Classical spins with Dzyaloshinskii–Moriya terms on the pyrochlore lattice, with J₁, D₁ and J₂

The infinite pyrochlore lattice has sites (0,0,0), (1,1,0), (1,0,1), (0,1,1), repeated with periods (2,2,0), (2,0,2) and (0,2,2), with metric R² = x² + y² + z². Each site has a classical unit vector S in three dimensions, and each pair of class 1 has the energy J₁ S·S′ + D₁ n·(S×S′) and each pair of class 2 has the energy J₂ S·S′. For the separation (x, y, z) from S to S′, n is the shortest integer vector along it.

class | R² | example | pairs per site
1 | 2 | (0,0,0) to (1,1,0) | 3
2 | 6 | (0,0,0) to (2,−1,1) | 6

Bound the ground-state energy per site, E₀, for (J₁, D₁, J₂) = (−3, −1, 1), (6, 6, 1), (−5, −4, 3) and (3, −5, −1).

Decimal bounds are rounded outwards (lower ones down, upper ones up). Gaps come from the printed bounds.

The Luttinger–Tisza method relaxes |S| = 1 on every site to ⟨|S|²⟩ = 1 on average. The energy is then a quadratic form in Fourier modes, so E₀ ≥ min λ(k), where λ is the lowest eigenvalue of Λ = ½ Σ M e^(ik·r), summed over the separations r from one sublattice to another, with M the matrix of a bond S·MS′. Here k·r = ux + vy + wz, and the sublattices are those of (0,0,0), (0,1,1), (1,0,1) and (1,1,0). The nonzero upper entries are
Λ(1x,2x) = Λ(1y,2y) = Λ(1z,2z) = J₁ cos(v+w) + J₂(cos(2u+v−w) + cos(2u−v+w))
Λ(1x,2y) = Λ(1z,2x) = D₁ i sin(v+w)
Λ(1x,2z) = Λ(1y,2x) = −D₁ i sin(v+w)
Λ(1x,3x) = Λ(1y,3y) = Λ(1z,3z) = J₁ cos(u+w) + J₂(cos(u+2v−w) + cos(u−2v−w))
Λ(1x,3y) = Λ(1y,3z) = D₁ i sin(u+w)
Λ(1x,4x) = Λ(1y,4y) = Λ(1z,4z) = J₁ cos(u+v) + J₂(cos(u−v+2w) + cos(u−v−2w))
Λ(1x,4z) = Λ(1z,4y) = −D₁ i sin(u+v)
Λ(1y,3x) = Λ(1z,3y) = −D₁ i sin(u+w)
Λ(1y,4z) = Λ(1z,4x) = D₁ i sin(u+v)
Λ(2x,3x) = Λ(2y,3y) = Λ(2z,3z) = J₁ cos(u−v) + J₂(cos(u+v+2w) + cos(u+v−2w))
Λ(2x,3z) = Λ(2y,3z) = D₁ i sin(u−v)
Λ(2x,4x) = Λ(2y,4y) = Λ(2z,4z) = J₁ cos(u−w) + J₂(cos(u+2v+w) + cos(u−2v+w))
Λ(2x,4y) = Λ(2z,4y) = −D₁ i sin(u−w)
Λ(2y,4x) = Λ(2y,4z) = D₁ i sin(u−w)
Λ(2z,3x) = Λ(2z,3y) = −D₁ i sin(u−v)
Λ(3x,4x) = Λ(3y,4y) = Λ(3z,4z) = J₁ cos(v−w) + J₂(cos(2u+v+w) + cos(2u−v−w))
Λ(3x,4y) = Λ(3x,4z) = −D₁ i sin(v−w)
Λ(3y,4x) = Λ(3z,4x) = D₁ i sin(v−w)

Symmetric points of the zone, with some exact eigenvalues, are:
k₁ = (0°, 0°, 0°): −J₁ − 2J₂ (×9), 3J₁ + 6J₂ (×3)
k₂ = (90°, 0°, 0°): J₁ − 2D₁ − 2J₂, J₁ + 2D₁ − 2J₂, 2J₂ − J₁ (×2), and eight more
k₃ = (90°, 45°, 0°)
k₄ = (45°, 45°, 45°): −J₁ (×3), 2J₁, and eight more

For (−3, −1, 1), the largest singular value of M is √11 in class 1 and 1 in class 2, so term by term E₀ ≥ −3·√11 − 6·1 ≥ −15.95.
In floating point, λ = −3, −7.1644, −7.0845, −6.6144 at the symmetric points. The least found is −7.3365, at k = (72.5°, 40.3°, 0°). A grid of N steps along each reciprocal period misses at most B(2π/N)²/8, where B sums bounds on Λ's second derivatives in those phases. With B = 57/4, the grids N = 8, 32 (refined only where needed, in interval arithmetic) have the least λ = −7.3270, −7.33634, and so prove E₀ ≥ −8.5, −7.406, in 5 s. The eigenvector there would need |S|² = (0.63, 1.37, 1.37, 0.63) on the sublattices.
Noncoplanar spins, optimized in the 8-site cell with periods (2,0,2), (2,0,−2), (0,4,0) (directions not listed), have energies per site, coupling by coupling, of (−2.91999, −2.29777, −1.94666) and E ≤ −7.1644. Coplanar spins at azimuth k·r + φ on the site at r (one φ for each sublattice), with k = (78.5°, 0°, 0°), φ = (0°, 0°, 0°, 0°), all at polar angle 90° (as whenever none is given), turning right-handedly about (1,0,0) and averaged over a common phase, have energies (−4.1962, −1.9598, −1.0435) and E ≤ −7.1995. So −7.406 ≤ E₀ ≤ −7.1995. Relative to the size of the upper bound, the gaps were 122% (terms) and 2.9% (Luttinger–Tisza).

For (6, 6, 1), the largest singular value of M is √108 in class 1 and 1 in class 2, so term by term E₀ ≥ −3·√108 − 6·1 ≥ −37.18.
Here λ = −8, −14.7178, −12.9580, −12 at the symmetric points. The least found is −16.1913, at k = (57°, 0°, 0°). With B = 36, the grids N = 8, 64, 8192 have the least λ = −15.9305, −16.1897, −16.1913, and so prove E₀ ≥ −18.8, −16.234, −16.1914, in 20 s. The eigenvector there is elliptical, with axis ratio 0.65 on the first sublattice.
Noncoplanar spins, optimized in the 12-site cell with periods (2,2,0), (2,−2,0), (2,0,6) (directions not listed), have energies (−1.10865, −12.51354, −2.27697) and E ≤ −15.8991. So −16.1914 ≤ E₀ ≤ −15.8991. The gaps were 134% (terms) and 1.8% (Luttinger–Tisza).

For (−5, −4, 3), the largest singular value of M is √57 in class 1 and 3 in class 2, so term by term E₀ ≥ −3·√57 − 6·3 ≥ −40.65.
Here λ = −1, −20.0312, −19.5422, −14.6320 at the symmetric points. The least found is −20.0312, at k₂. With B = 147/4, the grids N = 8, 64, 8192 each have the least λ = −20.0312, and so prove E₀ ≥ −22.9, −20.076, −20.0313, in 20 s.
Noncoplanar spins, optimized in the 8-site cell with periods (2,0,2), (2,0,−2), (0,4,0) (directions not listed), have energies (−4.6777, −9.7403, −5.6132) and E ≤ −20.0312. So −20.0313 ≤ E₀ ≤ −20.0312. The gaps were 103% (terms) and 0.00050% (Luttinger–Tisza, all from the grid and rounding).

For (3, −5, −1), the largest singular value of M is √59 in class 1 and 1 in class 2, so term by term E₀ ≥ −3·√59 − 6·1 ≥ −29.05.
Here λ = −1, −12.0711, −10.7596, −9.9065 at the symmetric points. The least found is −12.0711, at k₂. With B = 105/4, the grids N = 8, 64, 8192 each have the least λ = −12.07107, and so prove E₀ ≥ −14.1, −12.103, −12.0711, in 9 s.
Noncoplanar spins, optimized in the 8-site cell with periods (2,0,2), (2,0,−2), (0,4,0) (directions not listed), have energies (0.0005, −12.0718, 0.0003) and E ≤ −12.0710. So −12.0711 ≤ E₀ ≤ −12.0710. The gaps were 141% (terms) and 0.00083% (Luttinger–Tisza, all from the grid and rounding).